Bose–Bose mixture on the ladder with unequal legs at filling 1/2 + 1/2

Each site of the infinite ladder with unequal legs (one leg of A sites and one of B sites) holds any number of bosons a and b, with n = n_a + n_b. An A site (1/2 of all) has 2 AA bonds and 1 rung bond, and a B site has 2 BB bonds and 1 rung bond.
H = −Σ_AA K_ij − 3 Σ_BB K_ij − Σ_rung K_ij + Σ u_i, with K_ij = a_i†a_j + ¼b_i†b_j + h.c. and u = (3/2)n_a(n_a − 1) + (3/2)n_b(n_b − 1) + (3/2)n_a n_b, to which B sites add (3/2)n.
Bound e, the lowest energy per site at mean density ⟨n_a⟩ = 1/2 and ⟨n_b⟩ = 1/2.

Bounds and percentage ranges are rounded outwards (lower ends down, upper ends up), and the tail's coefficients down. Gaps and other percentages come from the printed numbers.

Anderson's bound writes H as a sum of overlapping cluster Hamiltonians h, each at least its lowest level. A chemical potential handles the density: replacing u by v = u + 3.1n_a − 0.7n_b shifts e by 1.2. Each h conserves N = Σ n, so small N can be diagonalized (levels at or near the minimum are rounded down, to certified floors). For the tail of large N, h is bounded by a sum of one-site floors, since K_ij ≤ κ_i + κ_j with κ = n_a + ¼n_b, and minimizing over the composition gives u ≥ (9/8)n² − (3/2)n before the shift on B. Of the coefficients of n_a and n_b, the lower is used for n.
An AA bond has h = −K₁₂ + (1/3)(v₁ + v₂). On |a, b⟩, |ab, 0⟩ (symmetrized) it is [0.8, −5/4; −5/4, 1.3]. For N = 0…4 the lowest levels, with their (N_a, N_b), are 0, −0.483 (0, 1), −0.6738 (0, 2), −0.273 (0, 3), 0.485 (1, 3). For whole n the floor is 0.375n² − (59/60)n ≥ n − 2.575 on each end, so h ≥ N − 5.15, which is at least −0.15 from N = 5 on.
A BB bond has h = −3K₁₂ + (3/7)(v₁ + v₂). On |a, b⟩, |ab, 0⟩ (symmetrized) it is [81/35, −15/4; −15/4, 207/70]. For N = 0…5 the lowest levels, with their (N_a, N_b), are 0, −1.029 (1, 0), −1.4487 (2, 0), −1.25 (3, 0), −0.722 (3, 1), 0.342 (3, 2). For whole n the floor is (27/56)n² − (117/70)n ≥ n − 3.675 on each end, so h ≥ N − 7.35, which is at least −1.35 from N = 6 on.
A rung bond, from A to B, has h = −K₁₂ + (1/3)v₁ + (1/7)v₂. On |0, ab⟩, |b, a⟩, |a, b⟩, |ab, 0⟩ it is [69/70, −1/4, −1, 0; −1/4, 89/210, 0, −1; −1, 0, 241/210, −1/4; 0, −1, −1/4, 1.3]. For N = 0…5 the lowest levels, with their (N_a, N_b), are 0, −0.364 (0, 1), −0.3772 (0, 2), −0.236 (1, 2), 0.188 (2, 2), 0.785 (2, 3). For whole n the floor is 0.375n² − (59/60)n ≥ 0.6n − 5/3 on A and (9/56)n² − (39/70)n ≥ 0.6n − 72/35 on B, so h ≥ 0.6N − 391/105, which is at least −0.1239 from N = 6 on.
So e ≥ −1.2 + 1/2 × (−0.6738) + 1/2 × (−1.4487) + 1/2 × (−0.3772) ≥ −2.450.

For the star of bonds around an A site, let h be 0.56u + 0.82n_a − 0.44n_b at the centre, plus the mean of 0.33u + 0.53n_a − 0.18n_b − K over its 2 AA neighbours, plus 0.03u + 0.02n_b − 0.26K for its rung neighbour. For N = 0…7 the lowest levels, with their (N_a, N_b), are 0, −0.52 (0, 1), −0.678 (0, 2), −0.766 (1, 2), −0.8008 (1, 3), −0.788 (2, 3), −0.714 (3, 3), −0.58 (4, 3), and none is below −0.408 from there to N = 14. For whole n the floor is 0.63n² − 1.595n ≥ 0.4n − 1.47 on the centre, 0.18562n² − 0.4825n ≥ 0.4n − 1.02252 on each of 2 tips and 0.03375n² − 0.26n ≥ 0.4n − 3.225 on one tip, so h ≥ 0.4N − 6.74004, which is at least −0.7401 from N = 15 on.
For the star of bonds around a B site, let h be 0.63u + 1.2n_a − 0.51n_b at the centre, plus the mean of 0.34u + 1.82n_a − 0.19n_b − 3K over its 2 BB neighbours, plus 0.11u + 1.67n_a − 0.06n_b − 0.74K for its rung neighbour. For N = 0…7 the lowest levels, with their (N_a, N_b), are 0, −0.618 (1, 0), −0.92 (2, 0), −1.036 (2, 1), −1.0413 (3, 1), −0.954 (3, 2), −0.757 (3, 3), −0.453 (3, 4), and none is below −0.016 from there to N = 13. For whole n the floor is 0.70875n² − 2.54n ≥ 0.6n − 3.445 on the centre, 0.19125n² − 0.59n ≥ 0.6n − 1.84875 on each of 2 tips and 0.12375n² − 0.41n ≥ 0.6n − 2.06 on one tip, so h ≥ 0.6N − 9.2025, which is at least −0.8025 from N = 14 on.
The stars add up to H with u replaced by u + 3.02n_a − 0.68n_b, so e ≥ −1.17 + 1/2 × (−0.8008) + 1/2 × (−1.0413) ≥ −2.092.

Trial states bound e from above. The best Gutzwiller product of one-site states that was found has probabilities P(0), P(1), … ≈ 0.118, 0.726, 0.147, 0.009, <0.001, … with |⟨a⟩| = 0.40 and |⟨b⟩| = 0.60 on A, and 0.330, 0.436, 0.191, 0.039, 0.004, <0.001, … with |⟨a⟩| = 0.90 and |⟨b⟩| = 0.34 on B. From its unrounded amplitudes, on-site energy 1.326 and hopping −3.196 give e ≤ −1.870. Products of clusters of 2 sites, holding 1/2 of the AA bonds and 1/2 of the BB bonds, give −1.891. Matrix-product states of bond dimension 2, 4 and 8 give −1.919, −1.945 and −1.958.

In the table, a cluster's bonds first have equal weights within a class, each with its share of its ends. Then each u, n_a, n_b and bond gets its own weight. The chemical potential is optimized for every entry. Sectors up to the listed N (lower for a row's smaller clusters) are certified one by one, on symmetric states, which hold the lowest level by Perron–Frobenius. An asterisk means that the tail's floor is reached, so a higher N could do better. Gaps from the reweighted bounds to −1.958 are relative to T = 3.17, the size of the hopping energy in the matrix-product state.
clusters | sites | N ≤ | states in the largest sector | e ≥ (equal) | e ≥ (reweighted) | gap | seconds
bonds | 2, 2, 2 | 18 | 100 | −2.448 | −2.258* | 9.5% | 3
pairs of adjacent bonds of one class + rung bonds | 3, 3, 2 | 20 | 2196 | −2.339 | −2.151* | 6.1% | 21
stars | 4, 4 | 15 | 10150 | −2.215 | −2.089* | 4.1% | 28
4-rings | 4 | 12 | 3536 | −2.168 | −2.168 | 6.6% | 2

For the stars, leaving the weights of n, of u or of the bonds unoptimized gives −2.149, −2.099 or −2.091. With all weights free, also making equivalent sites agree on every P(n) up to n = 4 gives −2.082. Thus −2.082 ≤ e ≤ −1.958, and the Gutzwiller bound is too high by 2.7% to 6.7% of T.

With the hopping scaled by s, using reweighted bonds:
s | e ≥ | Gutzwiller e ≤
1/4 | 0.115 | 0.281
1/2 | −0.596 (limited by the tail) | −0.376
3/4 | −1.411 (limited by the tail) | −1.096
5/4 | −3.101 (limited by the tail) | −2.687
3/2 | −3.955 (limited by the tail) | −3.534
2 | −5.754 (limited by the tail) | −5.285
As e is concave in s, the true hopping energy at s = 1 is at least (−5.754 + 1.958)/1 = −3.796 and at most (−1.958 − 0.115)/0.75 = −2.764.